Deep tunnelling of CD₃ in 4-methyloxetan-2-one

The CD₃ group of 4-methyloxetan-2-one (SMILES CC1CC(=O)O1) turns about its C–C bond. In cm⁻¹, on 2π-periodic functions,

H = −2.85 d²/dφ² + V, V = 1267(1 − cos 3φ)/2 + 3(1 − cos 6φ)/2.

V was fitted to MP2/def2-TZVP energies along a relaxed scan, and F = 2.85 comes from the reduced moment of inertia; the rounded numbers define H.

The ground state, of energy E₀, has period 2π/3. The lowest level whose state gains a phase exp(2πi/3) over that angle lies higher by δ. Bound δ without subtracting two energies. All claims are about this model, not about experiment.

Bounds on E₀, δ and the integrals M and R are rounded outwards (lower ones down, upper ones up), but the tabulated q± and ψ± to the nearest. Ratios, percentages and bounds on δ come from the printed numbers.

Put θ = 3φ, let ψ be the ground state, and write M = ∫ψ² dθ and R = ∫ψ⁻² dθ over one period. Write the other state as fψ, with f(θ + 2π) = exp(2πi/3)f(θ). Then δ = min 25.65∫ψ²|f′|²/∫ψ²|f|². Over any period f changes by √3|f|, so by Cauchy–Schwarz 3|f|² ≤ R∫ψ²|f′|², and δ ≥ 76.95/(MR). Since 4·3 < 1267, V rises all the way from θ = 0 to π, and ψ falls. Now try f = 1 + (exp(2πi/3) − 1)t, with t(θ) = R⁻¹∫₀^θ ψ⁻². It has |f|² = 1 − 3t(1 − t), and ψ²t ≤ θ/R up to π, so ∫ψ²|f|² ≥ M − 3π²/R and δ ≤ 76.95/(MR − 3π²).

A rough E₀ is enough. With c = cos θ, exp(3.4c) has local energy 339.986 − 546.29c + 293.514c² ≥ 85.7, which is Barta's lower bound. The state cos^14(θ/2) has ⟨c⟩ = 14/15 and energy 25.65·14²/108 + 1267/30 + 3·29/(15·16) ≈ 46.55 + 42.23 + 0.36. So 85.7 ≤ E₀ ≤ 89.2.

Start at the barrier top with ψ = 1, ψ′ = 0, and follow ψ″ = qψ, q = (V − E₀)/25.65, into the well. By Sturm's comparison a larger q makes ψ larger. On 4 steps of 45°, use q₊ = (max V − 85.7)/25.65 or q₋ = (min V − 89.2)/25.65, with values of ψ± at each step's end:

θ | V | q₋ | q₊ | ψ₋ | ψ₊
180° to 135° | 1267.0 to 1083.0 | 38.74 | 46.05 | 66.4 | 103
135° to 90° | 1083.0 to 636.5 | 21.34 | 38.88 | 2930 | 14400
90° to 45° | 636.5 to 187.0 | 3.815 | 21.47 | 22400 | 644000
45° to 0° | 187.0 to 0.0 | −3.478 | 3.951 | held | 5020000

The first entries are cosh(6.224π/4) and cosh(6.786π/4). ψ₋ is held constant from the step on which it would turn down, since the true ψ keeps rising. Integrating exactly, M ≤ 2∫ψ₊² ≤ 1.14×10¹³ and R ≤ 2∫ψ₋⁻² ≤ 0.322, which already proves δ ≥ 2.09×10⁻¹¹ cm⁻¹. The table refines the steps, and its starred rows use 88.885 ≤ E₀ ≤ 88.888, from 13 plane waves and a Schur complement.

steps | M | R | δ | upper/lower | time
4 | [1.01×10⁹, 1.14×10¹³] | [0.294, 0.322] | [2.09×10⁻¹¹, 2.60×10⁻⁷] | 12000 | 1 ms
20 | [7.78×10¹⁰, 5.19×10¹¹] | [0.2948, 0.2966] | [4.99×10⁻¹⁰, 3.36×10⁻⁹] | 6.7 | 2 ms
100 | [1.62×10¹¹, 2.56×10¹¹] | [0.29505, 0.29569] | [1.01×10⁻⁹, 1.61×10⁻⁹] | 1.59 | 9 ms
500 | [1.88×10¹¹, 2.22×10¹¹] | [0.29512, 0.29560] | [1.17×10⁻⁹, 1.39×10⁻⁹] | 1.19 | 40 ms
2500 | [1.93×10¹¹, 2.16×10¹¹] | [0.29513, 0.29559] | [1.20×10⁻⁹, 1.36×10⁻⁹] | 1.13 | 200 ms
2500* | [1.953×10¹¹, 1.983×10¹¹] | [0.2955357, 0.2955435] | [1.312×10⁻⁹, 1.334×10⁻⁹] | 1.017 | 200 ms
20000* | [1.9659×10¹¹, 1.9697×10¹¹] | [0.2955389, 0.2955403] | [1.3218×10⁻⁹, 1.3245×10⁻⁹] | 1.0020 | 1.4 s

At 2500 steps the rough E₀ accounts for 86% of ln(upper/lower). In the end E₀ is known to 0.003 cm⁻¹ and δ to 2.7×10⁻¹², or 0.20% of itself; subtraction would need both levels to 14 digits (uncertified, it gives 1.3231×10⁻⁹). Half a tunnelling period of the CD₃ group in 4-methyloxetan-2-one is about 0.013 s. Mathieu's deep-well formula 153.9·√(2/π)·s^(3/4)·exp(−4√s), with s = 1267/25.65 ≈ 49.3957 and the term 3(1 − cos 6φ)/2 ignored, gives 1.41×10⁻⁹, or 1.07 times the lower bound.

Gaps and ratios use the printed bounds unless stated. Intermediate decimals and uncertified values are each rounded from full precision. The final bounds are the row with 20000 steps, and the worked staircase is the first row.